Choosing moments to bound the energy of a nine-site piece of the triangular lattice in the Hubbard model

The sites, with one orbital each, lie on a triangular grid:

   1       2
 3   4   5
       6   7   8
             9

The 12 nearest-neighbour bonds are 3–4–…–9, 1–3, 1–4, 2–5, 4–6, 5–7 and 7–9. The Hamiltonian is H = −t Σ hᵢⱼ + U Σ nᵢ↑nᵢ↓, where hᵢⱼ = Σσ (c†ᵢσ cⱼσ + h.c.) hops along a bond. Here t = 1 and U = 4, so energies are in units of t.

E₀ is the lowest energy of this finite lattice model with five electrons. Which of nine families of constraints raise a lower bound on it most cheaply?

Bounds are rounded outwards (lower ones down, upper ones up). Unless stated otherwise, gaps and percentages come from the printed numbers.

The one-electron levels are −3.070, −2, −1.166, −0.199, 1 (three times), 1.348 and 2.087, so five free electrons leave an open shell, with one in the orbital at −1.166, at a total of −11.31. With the interaction, the best determinant found gives E₀ ≤ −8.6190, and a Lanczos vector of spin 1/2 over 3024 determinants gives E₀ ≤ −9.3886. Their difference, 0.7696, serves as the correlation energy.

A ground state chosen with total Sᶻ = ½ makes the matrix ⟨A†B⟩ positive semidefinite for A, B in any list of operators, and has ⟨A†(Σnᵢ − 5)⟩ = ⟨A†(Sᶻ − ½)⟩ = 0, so the least ⟨H⟩ under these conditions is a lower bound. The first list has 1, cᵢσ, nᵢ, nᵢ↑nᵢ↓, cᵢ↑cᵢ↓, the spins Sᵢ and their adjoints. Operators that lead to an impossible sector are set to annihilate the state. Averaging over the eight permutations of the sites that preserve H leaves 188 unknown moments, and the bound is −11.3071, which up to rounding is no better than dropping the interaction. No state has the optimal moments found. They make site 4 empty, single and double with probabilities p₀ = 0.284, p₁ = 0.716 and p₂ = 0.000, for which Cauchy–Schwarz limits √(⟨h₁₄⟩² + ⟨h₃₄⟩² + ⟨h₄₅⟩² + ⟨h₄₆⟩²) to √(8p₁)(√p₀ + √p₂) = 1.28, yet they have √(1.082² + 1.082² + 0.775² + 0.730²) = 1.86.

At site 6 the equations of motion are
  [c₆↑, H] = −c₄↑ − c₅↑ − c₇↑ + 4n₆↓c₆↑,
  [n₆↓c₆↑, H] = 4n₆↓c₆↑ − (n₆↓c₄↑ − S⁻₆c₄↓ + c†₄↓c₆↑c₆↓) − (n₆↓c₅↑ − S⁻₆c₅↓ + c†₅↓c₆↑c₆↓) − (n₆↓c₇↑ − S⁻₆c₇↓ + c†₇↓c₆↑c₆↓).
They suggest some of these nine candidates, each taken together with adjoints, spin-rotated images and i ↔ j:
- Hubbard operators: nᵢ↓cᵢ↑ on the 9 sites
- bond hops: c†ᵢσ cⱼσ′ on the 12 bonds
- bond pairs: cᵢσ cⱼσ′ on the 12 bonds
- spin-dressed electrons: Sᶻᵢcⱼ↑ + S⁻ᵢcⱼ↓ on the 12 bonds
- pair-dressed holes: c†ⱼ↓cᵢ↑cᵢ↓ on the 12 bonds
- assisted hops: Σσ (nᵢ,−σ − ½)c†ᵢσ cⱼσ on the 12 bonds
- spin-dressed Hubbard operators: Sᶻᵢ(nⱼ↓ − ½)cⱼ↑ + S⁻ᵢ(nⱼ↑ − ½)cⱼ↓ on the 12 bonds
- distant spin dressings: Sᶻᵢcₖ↑ + S⁻ᵢcₖ↓ on the 12 pairs i, k two bonds apart
- three-site density matrices: ρ ⪰ 0 on the 17 connected triples

Each round tries every candidate left. The table gives the share of the remaining gap that it closes, and in brackets the moments that it adds. Of those that close at least 2% and a third of the round's largest share, the best per added moment is kept. A row ends when its family is kept. We stop after six rounds. Figures for sets whose bounds aren't printed use unrounded values.

candidate | round 1 | round 2 | round 3 | round 4 | round 5 | round 6
Hubbard operators | 73% (78)
bond hops | 78% (416) | 55% (394) | 24% (324) | 12% (324) | 2% (222) | 0.4% (222)
bond pairs | 13% (191) | 0% (169) | 0% (139) | 0% (139) | 0.4% (77) | 1% (77)
spin-dressed electrons | 0% (302) | 76% (359)
pair-dressed holes | 61% (253) | 39% (331) | 43% (508) | 19% (689) | 29% (489)
assisted hops | 44% (365) | 34% (326) | 26% (308) | 11% (269) | 1% (147) | 0% (147)
spin-dressed Hubbard operators | 0% (337) | 49% (359) | 53% (491)
distant spin dressings | 0% (262) | 33% (321) | 29% (566) | 37% (754) | 34% (684) | 33% (850)
three-site density matrices | 79% (1175) | 72% (1113) | 62% (922) | 52% (761)

round | added | moments | largest block | seconds for the kept set | E₀ ≥ | gap/correlation energy
1 | Hubbard operators | 266 | 14 | 0.1 | −9.9117 | 68%
2 | spin-dressed electrons | 625 | 21 | 0.5 | −9.5138 | 16%
3 | spin-dressed Hubbard operators | 1116 | 32 | 1.0 | −9.4471 | 7.6%
4 | three-site density matrices | 1877 | 32 | 6.1 | −9.4168 | 3.7%
5 | pair-dressed holes | 2366 | 43 | 9.0 | −9.4087 | 2.6%
6 | distant spin dressings | 3216 | 52 | 23 | −9.4021 | 1.8%

The spin-dressed electrons work together with the Hubbard operators: they raise the bound by under 0.001 in round 1, but by 0.3979 in round 2. Once the Hubbard operators are in, the gain from three-site density matrices falls from 1.518 to 0.379. Leaving one family out of the final set multiplies its gap by 2.2 (Hubbard operators), 3.3 (spin-dressed electrons), 1.61 (spin-dressed Hubbard operators), 2.3 (three-site density matrices), 1.38 (pair-dressed holes) and 1.49 (distant spin dressings).

Here are some uncertified moments of the optima found, beside the symmetry-averaged trial state's. Spin correlations are left out where the energy needn't fix them yet.

moment | round 1 | round 2 | round 6 | trial state
⟨n₁⟩ | 0.541 | 0.560 | 0.567 | 0.569
⟨n₂⟩ | 0.473 | 0.394 | 0.375 | 0.368
⟨n₄⟩ | 0.613 | 0.646 | 0.651 | 0.652
⟨n₅⟩ | 0.622 | 0.604 | 0.598 | 0.598
⟨n₆⟩ | 0.514 | 0.471 | 0.458 | 0.455
⟨n₁↑n₁↓⟩ | 0.010 | 0.024 | 0.029 | 0.030
⟨n₂↑n₂↓⟩ | 0.002 | 0.002 | 0.002 | 0.002
⟨n₄↑n₄↓⟩ | 0.031 | 0.053 | 0.057 | 0.058
⟨n₅↑n₅↓⟩ | 0.024 | 0.041 | 0.043 | 0.043
⟨n₆↑n₆↓⟩ | 0.015 | 0.021 | 0.023 | 0.023
⟨h₁₃⟩ | 1.080 | 1.049 | 1.060 | 1.061
⟨h₁₄⟩ | 0.928 | 0.976 | 0.991 | 0.998
⟨h₂₅⟩ | 0.832 | 0.773 | 0.759 | 0.760
⟨h₄₅⟩ | 0.661 | 0.686 | 0.684 | 0.679
⟨h₄₆⟩ | 0.740 | 0.731 | 0.720 | 0.713
⟨S₁·S₃⟩ | – | −0.129 | −0.140 | −0.145
⟨S₁·S₄⟩ | – | −0.128 | −0.141 | −0.142
⟨S₂·S₅⟩ | – | −0.036 | −0.036 | −0.038
⟨S₄·S₅⟩ | – | −0.075 | −0.065 | −0.064

The mean occupations per one-electron orbital, each rounded on its own, are:

level | round 1 | round 2 | round 6 | trial state
−3.070 | 1.903 | 1.938 | 1.927 | 1.928
−2.000 | 1.673 | 1.836 | 1.891 | 1.896
−1.166 | 1.077 | 0.957 | 0.933 | 0.936
−0.199 | 0.320 | 0.111 | 0.081 | 0.068
1.000 | 0.007 | 0.037 | 0.039 | 0.040
1.348 | 0.003 | 0.026 | 0.025 | 0.025
2.087 | 0.005 | 0.021 | 0.026 | 0.027

With the multipliers checked in interval arithmetic, the families kept give −9.4021 ≤ E₀ ≤ −9.3886. For other values of U, here is the bracket with the first list and Hubbard operators, and the share of it that one more family closes.

U | −8 | −2 | 1 | 2 | 8 | 16
E₀ ≤ | −21.487 | −13.025 | −10.665 | −10.146 | −8.541 | −7.849
E₀ ≥ | −22.749 | −13.276 | −10.722 | −10.336 | −9.595 | −9.401
bond hops | 26% | 52% | 49% | 54% | 53% | 50%
bond pairs | 0% | 0% | 0% | 0% | 1% | 1%
spin-dressed electrons | 29% | 59% | 75% | 76% | 75% | 73%
pair-dressed holes | 42% | 55% | 51% | 46% | 28% | 16%
assisted hops | 16% | 5% | 8% | 19% | 48% | 60%
spin-dressed Hubbard operators | 16% | 23% | 36% | 42% | 56% | 61%
distant spin dressings | 7% | 19% | 39% | 38% | 22% | 11%
three-site density matrices | 72% | 74% | 69% | 71% | 73% | 74%